Which solvable potential comes closest to the exponential well in two dimensions?

In the continuum in two dimensions, H = −∇² + V(r) (ħ = 1, mass ½), with V(r) = −25e^(−r). With n radial nodes, bound the levels (n = 0, m = 0), (n = 1, m = 0), (n = 1, |m| = 1) and (n = 2, m = 0) by pointwise comparison with solvable potentials. Errors, in brackets, are relative to the binding energy.

Bounds are rounded outwards (lower ones down, upper ones up). Errors and the gap come from the printed numbers.

Let U be V plus the centrifugal term. If U − W ≥ c everywhere, min–max puts each level above c plus W's level, and U − W ≤ c puts it below. Each c is proved in interval arithmetic, for rounded parameters. Only some of the forms tried are listed. On each side the last is the best, leaving aside any that barely improves on a simpler one. Errors are measured from the middle of the node count's interval.

For n = 0, m = 0, U = −25e^(−r) − 0.25/r², and a validated node count gives −12.633 < E < −12.632.
- The Coulomb form, W = s(s − 1)/r² − b/r, has the level −b²/(2n + 2s)². With s = 0.5 and b = 1.67: W = −0.25/r² − 1.67/r and U − W ≥ −12.96, tightest at r ≈ 0.30. Adding −(1.67/1)² ≈ −2.79 gives E ≥ −15.8 (25%).
- The Pöschl–Teller form, W = α²s(s − 1)/sinh²(αr) − α²b(b + 1) sech²(αr), has the level −α²(b − s − 2n)² if b > s + 2n. With α = 2.3, s = 0.5 and b = 1.24: W = −1.3225/sinh²(2.3r) − 14.693504 sech²(2.3r) and U − W ≥ −10.76, tightest at r ≈ 0 and 0.58. Adding −(2.3·0.74)² ≈ −2.90 gives E ≥ −13.7 (8.5%).
- From below, the search found no gain from moving s away from 0.5 in the Coulomb form.
- The oscillator form, W = s(s − 1)/r² + b²r², has the level b(4n + 2s + 1). With s = 0.5 and b = 3.82: W = −0.25/r² + 14.5924r² and U − W ≤ −18.8, tightest at r ≈ 0.51. Adding 3.82·2 ≈ 7.64 gives E ≤ −11.1 (12%).
- Pöschl–Teller, with α = 1.1, s = 0.5 and b = 3.63: W = −0.3025/sinh²(1.1r) − 20.336349 sech²(1.1r) and U − W ≤ 0.032, tightest at r ≈ 0.44 and ∞. Adding −(1.1·3.13)² ≈ −11.854 gives E ≤ −11.82 (6.4%).
- From above, the search found no gain from moving s away from 0.5 in the oscillator form.
The gap is 15%. This is how far the two best curves lie from U:
r | 0.071 | 0.21 | 0.44 | 0.77 | 1.2
probability inside r | 2% | 16% | 50% | 85% | 98%
Pöschl–Teller, below | 1.34 | 1.81 | 0.35 | 0.53 | 3.31
Pöschl–Teller, above | 3.21 | 1.11 | 0.0007 | 1.03 | 2.58

For n = 1, m = 0, U = −25e^(−r) − 0.25/r², and a validated node count gives −3.805 < E < −3.804.
- Pöschl–Teller, with α = 1.2, s = 0.5 and b = 3.42: W = −0.36/sinh²(1.2r) − 21.767616 sech²(1.2r) and U − W ≥ −3.415, tightest at r ≈ 0 and 1.4. Adding −(1.2·0.92)² ≈ −1.219 gives E ≥ −4.64 (22%).
- Kratzer, with s = 2.07 and b = 14.1: W = 2.2149/r² − 14.1/r and U − W ≤ 3.222, tightest at r ≈ 0.46 and 2.7. Adding −(14.1/6.14)² ≈ −5.274 gives E ≤ −2.05 (46%).
- Pöschl–Teller, with α = 0.74, s = 0.5 and b = 4.8: W = −0.1369/sinh²(0.74r) − 15.245184 sech²(0.74r) and U − W ≤ 0.004, tightest at r ≈ 1.1 and ∞. Adding −(0.74·2.3)² ≈ −2.897 gives E ≤ −2.89 (24%).

For n = 1, |m| = 1, U = −25e^(−r) + 0.75/r², and a validated node count gives −1.480 < E < −1.479.
- Pöschl–Teller, with α = 0.78, s = 1.3 and b = 4.49: W = 0.237276/sinh²(0.78r) − 14.99712084 sech²(0.78r) and U − W ≥ −0.829, tightest at r ≈ 0.42 and 2.2. Adding −(0.78·1.19)² ≈ −0.862 gives E ≥ −1.70 (15%).
- Pöschl–Teller, with α = 0.67, s = 1.5 and b = 4.94: W = 0.336675/sinh²(0.67r) − 13.17234204 sech²(0.67r) and U − W ≤ 0.007, tightest at r ≈ 1.5 and 9.4. Adding −(0.67·1.44)² ≈ −0.931 gives E ≤ −0.92 (38%).
- Kratzer, with s = 2.47 and b = 15.1: W = 3.6309/r² − 15.1/r and U − W ≤ 3.527, tightest at r ≈ 0.52 and 2.5. Adding −(15.1/6.94)² ≈ −4.734 gives E ≤ −1.20 (19%).

For n = 2, m = 0, U = −25e^(−r) − 0.25/r², and a validated node count gives −0.5531 < E < −0.5530.
- Pöschl–Teller, with α = 0.87, s = 0.5 and b = 5.18: W = −0.189225/sinh²(0.87r) − 24.23018556 sech²(0.87r) and U − W ≥ −0.8629, tightest at r ≈ 0 and 2.5. Adding −(0.87·0.68)² ≈ −0.3500 gives E ≥ −1.213 (119%).
- Pöschl–Teller, with α = 0.62, s = 0.5 and b = 5.08: W = −0.0961/sinh²(0.62r) − 11.87273216 sech²(0.62r) and U − W ≤ 0, tightest at r ≈ 1.8 and ∞. Adding −(0.62·0.58)² ≈ −0.1293 gives E ≤ −0.129 (77%).

By these comparisons, the step from (n = 1, |m| = 1) up to (n = 2, m = 0) is between −0.1 and 1.6, which leaves their order open.